How much frustration a ferromagnet on the bilayer J₁–J₂ honeycomb lattice survives, J = (−1, J₂, −0.5)

Spins 1/2 sit on the infinite bilayer J₁–J₂ honeycomb lattice. Its 2D cell has four sites (A1 to A4), and A2(−1,0) is A2 shifted by (−1,0) cells. Each cell's 20 bonds form three symmetry classes:
class 1, J₁ = −1: A1–A2, A1–A2(−1,0), A1–A2(0,−1), A3–A4, A3–A4(1,0), A3–A4(0,1) (in a layer, making separate nets)
class 2, J₂ > 0: A1–A1(1,0), A1–A1(0,1), A1–A1(1,−1), A2–A2(1,0), A2–A2(0,1), A2–A2(1,−1), A3–A3(1,0), A3–A3(0,1), A3–A3(1,−1), A4–A4(1,0), A4–A4(0,1), A4–A4(1,−1) (in a layer, making separate nets)
class 3, J₃ = −0.5: A1–A4, A2–A3 (rungs, making dimers)
H = Σ J Sᵢ·Sⱼ counts each bond once, with ħ = 1. Bound J₂*, the largest J₂ at which the fully polarized state is a ground state.

Bounds are rounded outwards (lower ones down, upper ones up), and a tiny safety margin can shift even round values. Gaps come from the printed bounds.

Let p₁, p₂, p₃ average the singlet projector Π = 1/4 − S·S by class. A cell's energy exceeds the polarized state's by 6p₁ − 12J₂p₂ + p₃. Three spins obey aΠ₁₂ + bΠ₂₃ ≥ Π₁₃/(1/a + 1/b) for a, b > 0, like conductances in series. The path A1–A2–A1(1,0) spans a class-2 bond. Sharing each ferromagnetic coupling among that path's symmetry copies gives 1/4 to each of its two class-1 bonds. So J₂* ≥ 1/(2 × 4) = 1/8.

To test magnons of long wavelength, tilt the spins by small angles proportional to u = 0, 1, 1, 0 on A1, A2, A3, A4, growing by 3 and 0 per cell along the axes. A bond's Π is then proportional to (Δu)², and by class Σ(Δu)² is 4 × 1² + 2 × 2² = 12, 8 × 3² = 72 and 0. So J₂* ≤ 12/72 = 1/6 < 0.167.

A search for compact bound states of two, three or four magnons found none that beats one magnon.

Spread the coefficients of 6p₁ − 12J₂p₂ + p₃ over a cluster to make an operator W, perhaps with added terms whose weights cancel over equivalent places. If W ≥ 0, then summing its symmetry copies shows that no state lies below the polarized one, so J₂* ≥ J₂. Here is one of 8 clusters tried with tuned weights, the best trade-off of bound and simplicity in its size range:
I, A1 with four of its ten neighbours: A1, A4, A2, A2(−1,0), A2(0,−1)
The table has the best J₂ at which a search by Newton's method certified each, to 0.001, with the number of free weights in brackets.
cluster | sites | equal weights | tuned weights | added pair terms | added four-site terms | gap relative to 0.167 | seconds
I | 5 | 0.166 | none free | none free | none free | 0.60% | <0.1

At J₂ = 0.16, number the sites of I from 1 to 5 and share out these weights evenly:
Π, class 1, total 6: 6 over 1–3, 1–4, 1–5
Π, class 2, total −1.92: −1.92 over 3–4, 3–5, 4–5
Π, class 3, total 1: 1 over 1–2
Interval Cholesky factorization proves W ≥ 0.039 outside the polarized multiplet, where it vanishes, so J₂* ≥ 0.16. The table's 0.166 comes from a separate certificate at that J₂, with equal weights.

The best lower bound is the table's entry for I with equal weights, whose certificate isn't printed. So 0.166 ≤ J₂* ≤ 0.167. The two sides are only 0.001 apart.